A particle in a convex hexagon

The vertices are A(0, 0), B(4, 0), C(5, 2), D(4, 3), E(1, 3) and F(0, 2). Bound the lowest eigenvalue λ of the continuum −∇² with hard walls.

Bounds are rounded outwards (lower ones down, upper ones up), and mean energies are rounded up. Gaps and errors come from the printed bounds.

Each side has a linear function d that vanishes on it, and a point's distance from it is d/|∇d|.

side | function | length | value at (5/2, 3/2) | length/distance
AB | d₁ = y | 4 | 3/2 | 8/3
BC | d₂ = y + 8 − 2x | √5 | 9/2 | 10/9
CD | d₃ = 7 − x − y | √2 | 3 | 2/3
DE | d₄ = 3 − y | 3 | 3/2 | 2
EF | d₅ = x + 2 − y | √2 | 3 | 2/3
FA | d₆ = x | 2 | 5/2 | 4/5

The area is S = 13, the perimeter P = 14.0645, and the last column adds up to Q = 7.9111. As d₁ + d₄ = 3, the inradius is R ≤ 3/(1 + 1) ≤ 1.500. With j = 2.4048255… the first zero of J₀, the classical inequalities for convex regions give:

name | inequality | bound
Hersch | λ ≥ (π/2R)² | 1.096
Makai | λ ≥ (πP/4S)² | 0.7220
Faber–Krahn | λ ≥ πj²/S | 1.397
Pólya–Szegő | λ ≤ j²Q/2S | 1.760
Pólya | λ ≤ (πP/2S)² | 2.889

Next, |∇ψ|² = (∂yψ)² + (∂xψ)². The longest chords in these directions are 3×(0, 1) (between E and (1, 0)) and 5×(1, 0) (between F and C). On a chord t×v, the squared derivative along v costs at least π²/t², so λ ≥ π²(1/9 + 1/25) ≥ 1.491.

Barta's bound is the infimum of −∇²φ/φ for a positive φ. With φ = d₁^0.8 d₂^0.5 d₃^0.4 d₄^0.7 d₅^0.3 d₆^0.8 that ratio is

0.16/d₁² + 1.25/d₂² + 0.48/d₃² + 0.21/d₄² + 0.42/d₅² + 0.16/d₆² − 0.8/(d₁d₂) + 0.64/(d₁d₃) + 1.12/(d₁d₄) + 0.48/(d₁d₅) − 0.4/(d₂d₃) + 0.7/(d₂d₄) + 0.9/(d₂d₅) + 1.6/(d₂d₆) − 0.56/(d₃d₄) + 0.64/(d₃d₆) − 0.42/(d₄d₅) − 0.48/(d₅d₆).

Exact Bernstein coefficients on 9 triangles show it to be at least 1.04. At (2.1, 1.7), where d = (1.7, 5.5, 3.2, 1.3, 2.4, 2.1), it is 1.046. This bound is below Faber–Krahn's.

Crouzeix–Raviart elements prove λ₂ ≥ 3.05, so Temple's bound is mean − variance/(3.05 − mean). The trial states are d₁d₂d₃d₄d₅d₆ times a polynomial. The mean energy and variance below belong to the polynomial that is best for Temple, and Rayleigh's upper bound has its own.

degree | terms | mean | variance | Temple | Rayleigh | gap/Rayleigh | time
0 | 1 | 1.856 | 1.556 | 0.552 | 1.856 | 70% | 7 ms
1 | 3 | 1.689 | 0.625 | 1.229 | 1.655 | 26% | 9 ms
2 | 6 | 1.645 | 0.525 | 1.271 | 1.622 | 22% | 8 ms
4 | 15 | 1.651 | 0.364 | 1.390 | 1.607 | 14% | 20 ms
6 | 28 | 1.647 | 0.275 | 1.450 | 1.604 | 9.6% | 20 ms
8 | 45 | 1.6405 | 0.218 | 1.485 | 1.60208 | 7.3% | 40 ms

Lehmann–Goerisch with 571 quintic finite-element functions gives 1.601323 ≤ λ ≤ 1.601327. Measured from the latter, Temple's error at degree 8 is about 150 times Rayleigh's. At F, with 135.0°, ψ grows as r^1.33, but these polynomials as r².